Spin-3/2 Ising model on the rectangular lattice, with J₁, J₂, J₃, J₄ and D

The infinite rectangular lattice consists of the integer points (x, y), with metric R² = x² + 2y². Each site has a doubled spin S = ±1 or ±3, and H = Σ J SᵢSⱼ + Σ D Sᵢ², counting each pair once, with couplings labelled by symmetry class.

class | R² | example | pairs per site
1 | 1 | (0,0) to (1,0) | 1
2 | 2 | (0,0) to (0,1) | 1
3 | 3 | (0,0) to (1,1) | 2
4 | 4 | (0,0) to (2,0) | 1

Bound the ground-state energy per site, E₀, for (J₁, J₂, J₃, J₄, D) = (−4, −1, 1, 1, 2), (−4, 3, −2, 1, 4), (5, 3, 2, 2, 2), (6, 1, 2, 3, 7), (10, −1, −3, 6, 11), (5, −4, −3, 2, 6) and (12, −5, 2, 7, 14).

With spatial averages Q = ⟨S²⟩ and C = ⟨SᵢSⱼ⟩, the energy per site is E = J₁C₁ + J₂C₂ + 2J₃C₃ + J₄C₄ + DQ. An inequality that holds in every state of a small cluster can be averaged over all the cluster's symmetry images. That makes it a linear constraint on these moments in any configuration, periodic or not. Below, a, b, c, … are the values on a cluster's sites, in order, and brackets give the classes of their pairs. Each step adds a constraint that the last optimum violates, and minimizes E again. The steps were picked from a wider search, with the final certificate known.

For (−4, −1, 1, 1, 2), E = 2Q − 4C₁ − C₂ + 2C₃ + C₄. Term by term, E ≥ −70 at the moments (Q, C₁, C₂, C₃, C₄) = (1, 9, 9, −9, −9).
On the pair a (0,0), b (0,1) [in class 2], ⟨(a−b)²⟩ = 2Q − 2C₂, so L₁ = Q − C₂ ≥ 0. It was −8 at the last optimum; now linear programming gives E ≥ −62 at (1, 9, 1, −9, −9).
On (0,0), (2,0) [in class 4], ⟨(a+b)²⟩ = 2Q + 2C₄, so L₂ = Q + C₄ ≥ 0. It was −8; now E ≥ −54 at (1, 9, 1, −9, −1).
On the right triangle a (0,0), b (1,0), c (0,1) [ab in class 1; ac in 2; bc in 3], ⟨(2b+c−a)²⟩ = 6Q − 4C₁ − 2C₂ + 4C₃, so L₃ = 3Q − 2C₁ − C₂ + 2C₃ ≥ 0. It was −34; now E ≥ −36 at (9, 9, 9, 0, −9).
On (0,0), (1,0), (2,0) [ab, bc in 1; ac in 4], ⟨(2a−3b+2c)²⟩ = 17Q − 24C₁ + 8C₄ ≥ 1, as the sum is odd, so L₄ = −1 + 17Q − 24C₁ + 8C₄ ≥ 0. It was −136; now E ≥ −74/3 at (9, 10/3, 9, −17/3, −9).
On the sites of L₃, (3b+2c−2a)² ≥ 1 gives L₅ = −1 + 17Q − 12C₁ − 8C₂ + 12C₃ ≥ 0. It was −28; now E ≥ −137/6 at (9, 10/3, 1/2, −9, −9).
On (0,0), (2,0), (1,1) [ac, bc in 3; ab in 4], (2a+2b+3c)² ≥ 1 gives L₆ = −1 + 17Q + 24C₃ + 8C₄ ≥ 0. It was −136; now E ≥ −20 at (9, 8, −5, −8, 5).
On the sites of L₄, −ab + ac − bc ≥ −9 in all 4³ states, so L₇ = 9 − 2C₁ + C₄ ≥ 0. It was −2; now E ≥ −18 at (9, 9, −5, −7, 9).
The certificate is E + 18 = L₃ + L₇ + (9 − Q), in which no term is negative. From above, a search of periodic cells suggests S = −3 where y ≡ 0 mod 2; otherwise S = +3 (2-site cell). Per cell SᵢSⱼ sums to 18 over 2, −18 over 2, −36 over 4 and 18 over 2 pairs, and the moments are (9, 9, −9, −9, 9), so E₀ = −18.
Relative to the ordering energy (a uniformly random configuration’s energy minus this one’s), 10 + 18 = 28, the gap went 186%, 157%, 129%, 64%, 24%, 17%, 7.1%, 0, and dropping one constraint reopens it to 3.6% (L₃) or 7.1% (L₇). The simpler choice of S = −3 everywhere has moments (9, 9, 9, 9, 9), so the certificate's nonzero term is L₃ = 18, and it lies 18 above the lower bound.

For (−4, 3, −2, 1, 4), E = 4Q − 4C₁ + 3C₂ − 4C₃ + C₄. With L₁ to L₇, E ≥ −194/3 at (1, 11/3, −9, 9, 9).
On the sites of L₁, ⟨(a+b)²⟩ = 2Q + 2C₂, so L₈ = Q + C₂ ≥ 0. It was −8; now E ≥ −926/17 at (145/17, 9, −145/17, 9, 9).
On the sites of L₃, (a−b+c)² ≥ 1 gives L₉ = −1 + 3Q − 2C₁ + 2C₂ − 2C₃ ≥ 0. It was −484/17; now E ≥ −21 at (9, 0, −4, 9, −9).
On the sites of L₆, (a+b−c)² ≥ 1 gives L₁₀ = −1 + 3Q − 4C₃ + 2C₄ ≥ 0. It was −28; now E ≥ −14 at (9, 7, 3, 9, 5).
On the rectangle a (0,0), b (1,0), c (0,1), d (1,1) [ab, cd in 1; ac, bd in 2; ad, bc in 3], ⟨(a−b+c−d)²⟩ = 4Q − 4C₁ + 4C₂ − 4C₃, so L₁₁ = Q − C₁ + C₂ − C₃ ≥ 0. It was −4; now E ≥ −62/21 at (109/21, 40/21, −47/21, 22/21, −109/21).
On the sites of L₄, (a−b+c)² ≥ 1 gives L₁₂ = −1 + 3Q − 4C₁ + 2C₄ ≥ 0. It was −24/7; now E ≥ −8/3 at (19/3, 13/3, 7/3, 13/3, −1/3).
On a (−1,0), b (0,0), c (1,0), d (0,1) [ab, bc in 1; bd in 2; ad, cd in 3; ac in 4], ⟨(b+d−a−c)²⟩ = 4Q − 4C₁ + 2C₂ − 4C₃ + 2C₄, so L₁₃ = 2Q − 2C₁ + C₂ − 2C₃ + C₄ ≥ 0. It was −8/3; now E ≥ 0 at (1, 1, 1, 1, 1).
The certificate is E = 2L₁₁ + L₁₃. Take S = −3 everywhere. Per cell SᵢSⱼ sums to 9 over 1, 9 over 1, 18 over 2 and 9 over 1 pairs, and the moments are (9, 9, 9, 9, 9), so E₀ = 0.
Relative to the ordering energy, 20, the gap went 323%, 272%, 105%, 70%, 15%, 13%, 0, and dropping one constraint reopens it to 40% (L₁₁) or 13% (L₁₃).

For (5, 3, 2, 2, 2), E = 2Q + 5C₁ + 3C₂ + 4C₃ + 2C₄. With L₁ to L₁₃, E ≥ −256/3 at (9, −9, −9, −10/3, −9).
On the sites of L₃, (a+b+c)² ≥ 1 gives L₁₄ = −1 + 3Q + 2C₁ + 2C₂ + 2C₃ ≥ 0. It was −50/3; now E ≥ −181/3 at (9, −9, −2/3, −10/3, −9).
On the sites of L₄, (2a+b+2c)² ≥ 1 gives L₁₅ = −1 + 9Q + 8C₁ + 8C₄ ≥ 0. It was −64; now E ≥ −47 at (9, −9, 2, −6, −1).
On the sites of L₄, (a+b+c)² ≥ 1 gives L₁₆ = −1 + 3Q + 4C₁ + 2C₄ ≥ 0. It was −12; now E ≥ −45 at (9, −3, −6, −4, −7).
On the sites of L₆, (a+b+c)² ≥ 1 gives L₁₇ = −1 + 3Q + 4C₃ + 2C₄ ≥ 0. It was −4; now E ≥ −44 at (9, −3, −7, −3, −7).
On the sites of L₄, ab + ac + bc ≥ −9 in all 4³ states, so L₁₈ = 9 + 2C₁ + C₄ ≥ 0. It was −4; now E ≥ −40 at (9, −1, −9, −3, −7).
On the sites of L₆, ab + ac + bc ≥ −9 in all 4³ states, so L₁₉ = 9 + 2C₃ + C₄ ≥ 0. It was −4; now E ≥ −37 at (9, −2, −9, −2, −5).
On the sites of L₁₁, ⟨(a+b+c+d)²⟩ = 4Q + 4C₁ + 4C₂ + 4C₃, so L₂₀ = Q + C₁ + C₂ + C₃ ≥ 0. It was −4; now E ≥ −27 at (9, 0, −9, 0, −9).
The certificate is E + 27 = L₁₈ + (1/2)L₁₉ + 3L₂₀ + (9 − Q) + (1/2)(9 + C₄). Take S = −3 where x + 2y ≡ 0, 1 mod 4; otherwise S = +3 (4-site cell). Per cell SᵢSⱼ sums to 0 over 4, −36 over 4, 0 over 8 and −36 over 4 pairs, which matches the optimum, so E₀ = −27.
Relative to the ordering energy, 10 + 27 = 37, the gap went 158%, 90%, 54%, 49%, 46%, 35%, 27%, 0, and dropping one constraint reopens it to 8.1% (L₁₈), 5.4% (L₁₉) or 27% (L₂₀). For general couplings the multipliers are (J₁ − J₂)/2 on L₁₈, (2J₃ − J₂)/2 on L₁₉, J₂ on L₂₀, J₂ − D on (9 − Q) and (2J₂ + 2J₄ − J₁ − 2J₃)/2 on (9 + C₄). Varying J₃ alone, the proof holds for 3/2 ≤ J₃ ≤ 5/2. Above 5/2 the structure is beaten by S = −3 where x ≡ 0 mod 2; otherwise S = +3 (2-site cell), with moments (9, −9, 9, −9, 9).

For (6, 1, 2, 3, 7), E = 7Q + 6C₁ + C₂ + 4C₃ + 3C₄. With L₁ to L₂₀, E ≥ −1/15 at (19/3, −101/15, 19/3, −89/15, 67/15).
On (0,0), (1,0) [in class 1], ⟨(a+b)²⟩ = 2Q + 2C₁, so L₂₁ = Q + C₁ ≥ 0. It was −2/5; now E ≥ 1/3 at (19/3, −19/3, 17/3, −17/3, 11/3).
On the sites of L₄, (2a+3b+2c)² ≥ 1 gives L₂₂ = −1 + 17Q + 24C₁ + 8C₄ ≥ 0. It was −16; now E ≥ 1 at (1, −1, 1, −1, 1).
The certificate is E − 1 = (1/3)L₁ + (1/9)L₆ + (5/6)L₁₆ + (4/3)L₂₀ + (1/18)L₂₂. Take S = −1 where x ≡ 0 mod 2; otherwise S = +1 (2-site cell). Per cell SᵢSⱼ sums to −2 over 2, 2 over 2, −4 over 4 and 2 over 2 pairs, which matches the optimum, so E₀ = 1.
Relative to the ordering energy, 35 − 1 = 34, the gap went 3.1%, 2.0%, 0, and dropping one constraint reopens it to 3.9% (L₂₀) or 2.0% (L₂₂). Dropping just L₁, L₆ or L₁₆ costs nothing. As C₃ = −1 − (5/6)L₁ + (11/144)L₆ − (4/3)L₁₆ − (5/6)L₂₀ + (37/144)L₂₂, any configuration within ε of E₀ has −1 − (5/2)ε ≤ C₃ ≤ −1 + (37/8)ε.

For (10, −1, −3, 6, 11), E = 11Q + 10C₁ − C₂ − 6C₃ + 6C₄. With L₁ to L₂₂, E ≥ −296/23 at (183/23, −179/23, 183/23, 9, 151/23).
On the sites of L₆, ⟨(2c−a−b)²⟩ = 6Q − 8C₃ + 2C₄, so L₂₃ = 3Q − 4C₃ + C₄ ≥ 0. It was −128/23; now E ≥ −152/17 at (113/17, −5, 113/17, 89/17, 1).
On the sites of L₃, (2a+3b−2c)² ≥ 1 gives L₂₄ = −1 + 17Q + 12C₁ − 8C₂ − 12C₃ ≥ 0. It was −64; now E ≥ −2 at (19/3, −13/3, 1/3, 13/3, −1/3).
On the sites of L₁₃, ⟨(a+b+c−d)²⟩ = 4Q + 4C₁ − 2C₂ − 4C₃ + 2C₄, so L₂₅ = 2Q + 2C₁ − C₂ − 2C₃ + C₄ ≥ 0. It was −16/3; now E ≥ 2 at (1, −1, −1, 1, 1).
The certificate is E − 2 = (3/4)L₁₀ + (5/4)L₁₆ + L₂₀ + 2L₂₅. Take S = −1 where x + y ≡ 0 mod 2; otherwise S = +1 (2-site cell). Per cell SᵢSⱼ sums to −2 over 2, −2 over 2, 4 over 4 and 2 over 2 pairs, which matches the optimum, so E₀ = 2.
Relative to the ordering energy, 55 − 2 = 53, the gap went 28%, 21%, 7.5%, 0, and dropping one constraint reopens it to 0.94% (L₁₆) or 7.5% (L₂₅). Dropping just L₁₀ or L₂₀ costs nothing. For general couplings the multipliers are (2J₂ + 2J₄ − J₁ − 2J₃)/8 on L₁₀, (6J₃ + 6J₄ − J₁ − 2J₂)/8 on L₁₆, (J₁ + 2J₂ − 2J₃ − 2J₄)/2 on L₂₀, (J₁ − 2J₃ − 2J₄)/2 on L₂₅ and (6J₃ + 4D − 3J₁ − 4J₂)/4 on (−1 + Q). Varying J₂ alone, the proof holds for −2 ≤ J₂ ≤ −1.

For (5, −4, −3, 2, 6), E = 6Q + 5C₁ − 4C₂ − 6C₃ + 2C₄. With L₁ to L₂₅, E ≥ −29/2 at (9, 7/6, 9, 47/6, 13/3).
On the sites of L₃, (a+b−c)² ≥ 1 gives L₂₆ = −1 + 3Q + 2C₁ − 2C₂ − 2C₃ ≥ 0. It was −16/3; now E ≥ −10 at (9, 2, 9, 6, −1).
On the sites of L₁₁, ⟨(a+b−c−d)²⟩ = 4Q + 4C₁ − 4C₂ − 4C₃, so L₂₇ = Q + C₁ − C₂ − C₃ ≥ 0. It was −4; now E ≥ −4/3 at (19/3, 4/3, 19/3, 4/3, −19/3).
On a (−1,0), b (0,0), c (1,0), d (0,1), add these lines, whose means follow the arrows:
  3(a² + c² + d²) + b² → 10Q
  4(ab + bc) → 8C₁
  −4bd → −4C₂
  −6(ad + cd) → −12C₃
  6ac → 6C₄
Over 4⁴ states the least sum is 0, so L₂₈ = 5Q + 4C₁ − 2C₂ − 6C₃ + 3C₄ ≥ 0. It was −8/3; now E ≥ 0 at (1, 0, 1, 0, −1).
The certificate is E = (1/2)L₁ + (1/2)L₂₅ + 2L₂₇ + (1/2)L₂₈. Take S = −3 where x ≡ 0, 1 mod 4; otherwise S = +3 (4-site cell). Per cell SᵢSⱼ sums to 0 over 4, 36 over 4, 0 over 8 and −36 over 4 pairs, and the moments are (9, 0, 9, 0, −9), so E₀ = 0.
Relative to the ordering energy, 30, the gap went 48%, 33%, 4.4%, 0, and dropping one constraint reopens it to 27% (L₂₇) or 4.4% (L₂₈). Dropping just L₁ or L₂₅ costs nothing. The simpler choice of S = −1 where x + y ≡ 0 mod 2; otherwise S = +1 (2-site cell) has moments (1, −1, −1, 1, 1), so the certificate's nonzero term is L₁ = 2, and it lies (1/2)·2 = 1 above the lower bound.

For (12, −5, 2, 7, 14), E = 14Q + 12C₁ − 5C₂ + 4C₃ + 7C₄. With L₁ to L₂₈, E ≥ −44/3 at (19/3, −13/3, 19/3, −13/3, −1/3).
On the straight row a (−2,0), b (−1,0), c (0,0), d (1,0), e (2,0), f (3,0), g (4,0), add:
  9(b² + c² + d² + e² + f²) + 3(a² + g²) → 51Q
  18(bc + cd + de + ef) + 12(ab + fg) → 96C₁
  8(ac + ce + eg) + 6(bd + df) → 36C₄
Over 4⁷ states the least sum is −81, so L₂₉ = 27 + 17Q + 32C₁ + 12C₄ ≥ 0. It was −8; now E ≥ −38/3 at (19/3, −10/3, 19/3, −10/3, −7/3).
The certificate is E + 38/3 = 5L₁ + L₁₆ + (7/12)L₁₇ + (5/6)L₁₉ + (1/4)L₂₉. Take S = −3 where x ≡ 0 mod 3; S = +3 for 2; otherwise S = +1 (3-site cell). Per cell SᵢSⱼ sums to −9 over 3, 19 over 3, −18 over 6 and −9 over 3 pairs, and the moments are (19/3, −3, 19/3, −3, −3), so −38/3 ≤ E₀ ≤ −12. The gap, (1/4)·(8/3) = 2/3, comes from L₂₉ = 8/3. The search did not close it.
Relative to the ordering energy, 70 + 12 = 82, the gap went 3.3%, 0.81%, and dropping one constraint widens it to 1.1% (L₁), 1.5% (L₁₇) or 3.3% (L₂₉). Dropping just L₁₆ or L₁₉ costs nothing. The simpler choice of S = −3 where x ≡ 0 mod 2; otherwise S = +3 (2-site cell) has moments (9, −9, 9, −9, 9), so the certificate's nonzero terms are L₁₆ = 8 and L₁₇ = 8, and it lies 8 + (7/12)·8 = 38/3 above the lower bound.

The searches whose results were kept took 0.3 s.